Cutting an acyclic C₁₄H₁₆ hydrocarbon into fragments: lower bounds in the Hubbard model

The molecule is C₁₄H₁₆, with the SMILES C=CC=C(C=C)C(C=C)=C(C=C)C=C. Its 14 carbons, numbered in that order, have one π orbital each, and the 13 bonds are 1–2–3–4–5–6, 7–8–9, 10–11–12, 13–14, 4–7, 7–10 and 10–13. The Hamiltonian is H = −t Σ hᵢⱼ + U Σ nᵢ↑nᵢ↓, where hᵢⱼ = Σσ (c†ᵢσ cⱼσ + h.c.) hops along a bond. Here t = 1 and U = 2, so energies are in units of t.

We bound E₀, the lowest energy of this finite lattice model with 14 π electrons, using interacting pieces of at most six atoms.

Bounds are rounded outwards (lower ones down, upper ones up), unless marked “about”. Gaps and percentages come from the printed numbers.

From above, the best determinant found, which breaks spin symmetry with |n↑ − n↓| up to 0.56, gives −10.081 and a matrix-product state of bond dimension 200 gives E₀ ≤ −11.150, with a hopping energy of −15.7. For a lower bound, put xᵢ = nᵢ − 1 and qᵢ = xᵢ²/2. Since Σxᵢ = 0, the on-site terms equal 2Σqᵢ. If H is cut into pieces, E₀ is at least the sum of their lowest eigenvalues, each taken over all electron numbers N and spins S (Anderson's bound).

Start with the bonds. Each term is shared equally among those of the 13 pieces that contain it. Like pieces share a row.

piece | how many | N, S | energy ≥
−h₁₂ + 2q₁ + q₂ | 5 | 2, 0 | −1.38601
−h₂₃ + q₂ + q₃ | 1 | 2, 0 | −1.56156
−h₃₄ + q₃ + (2/3)q₄ | 5 | 2, 0 | −1.62628
−h₄₇ + (2/3)(q₄ + q₇) | 2 | 2, 0 | −1.69426

So E₀ ≥ −5×1.38601 − 1.56156 − 5×1.62628 − 2×1.69426 = −20.01153. The pieces' ground states disagree: ⟨q₅⟩ is 0.162 in {5, 6} but 0.199 in {4, 5} (the symmetry-averaged trial state has 0.165). Moving a little of a term to the piece where it contributes the higher energy raises the sum.

The next table tunes the shares, then adds a free-electron piece that spans the whole graph (its minimum is −Σ|one-electron levels|), and then lets overlapping pieces trade terms Sᵢ·Sⱼ, xᵢxⱼ and longer hops that cancel in the sum. A piece that lies inside a larger one is dropped.

pieces | how many | atoms in each | equal | tuned | free piece | trades | gap/hopping energy | seconds
bonds | 13 | 2 | −20.012 | −19.926 | −14.410 | −14.410 | 21% | 1.9
stars (an atom and its neighbours) | 9 | 3–4 | −13.014 | −12.030 | −12.028 | −11.990 | 5.4% | 2.7
connected triples | 15 | 3 | −14.286 | −12.957 | −12.484 | −12.427 | 8.1% | 4.3
connected sets of four | 22 | 4 | −14.852 | −11.940 | −11.940 | −11.820 | 4.3% | 13
bonds with all their neighbours | 8 | 4–6 | −13.645 | −11.821 | −11.817 | −11.617 | 3.0% | 20

For the bonds with all their neighbours, the three steps remove 73%, 0.2% and 8% of the equal shares' gap. Without the free piece, the tuned bonds do worse than simply dropping U, which gives about −16.91.

Here is a whole certificate on the bonds with all their neighbours, with the shares from the column “tuned” rounded. Two pieces are left with no terms. Copies are images under the symmetry (11↔13, 12↔14). A piece's slack is its mean in the symmetry-averaged trial state less its bound.

piece | copies | N, S | energy ≥ | slack
−(h₁₂ + h₂₃) − 0.25h₃₄ + 2(q₁ + q₂) + 1.5q₃ − 0.35q₄ | 1 | 4, 0 | −2.132 | 0.099
−0.5h₃₄ − 0.85h₄₅ − 0.4h₄₇ − h₅₆ + 0.3q₃ + 1.65q₄ + 2(q₅ + q₆) − 0.05q₇ | 1 | 5, 1/2 | −2.481 | 0.129
−0.25h₃₄ − 0.15(h₄₅ + h₇,₁₀) − 0.3h₄₇ − 0.1h₇₈ + 0.2q₃ + 0.75q₄ + 0.55q₇ | 1 | tie, 5 to 7 electrons | −0.796 | 0.102
−0.3h₄₇ − 0.9h₇₈ − 0.35h₇,₁₀ − h₈₉ − 0.05q₄ + 1.4q₇ + 2(q₈ + q₉) + 0.1q₁₀ | 1 | 4, 0 or 6, 0 | −2.305 | 0.143
−0.25h₇,₁₀ − 0.8h₁₀,₁₁ − 0.2h₁₀,₁₃ − h₁₁,₁₂ + 0.05q₇ + 0.95q₁₀ + 2(q₁₁ + q₁₂) | 2 | 5, 1/2 | −2.060 | 0.105

So E₀ ≥ −2.132 − 2.481 − 0.796 − 2.305 − 2×2.060 = −11.834. The slacks of all copies add up to 0.683, which is this certificate's gap up to rounding, and 31% of that lies in the piece on {7, 10, 11, 12, 13} and its image. The best entry in the table of all the cuts gives −11.617 ≤ E₀ ≤ −11.150.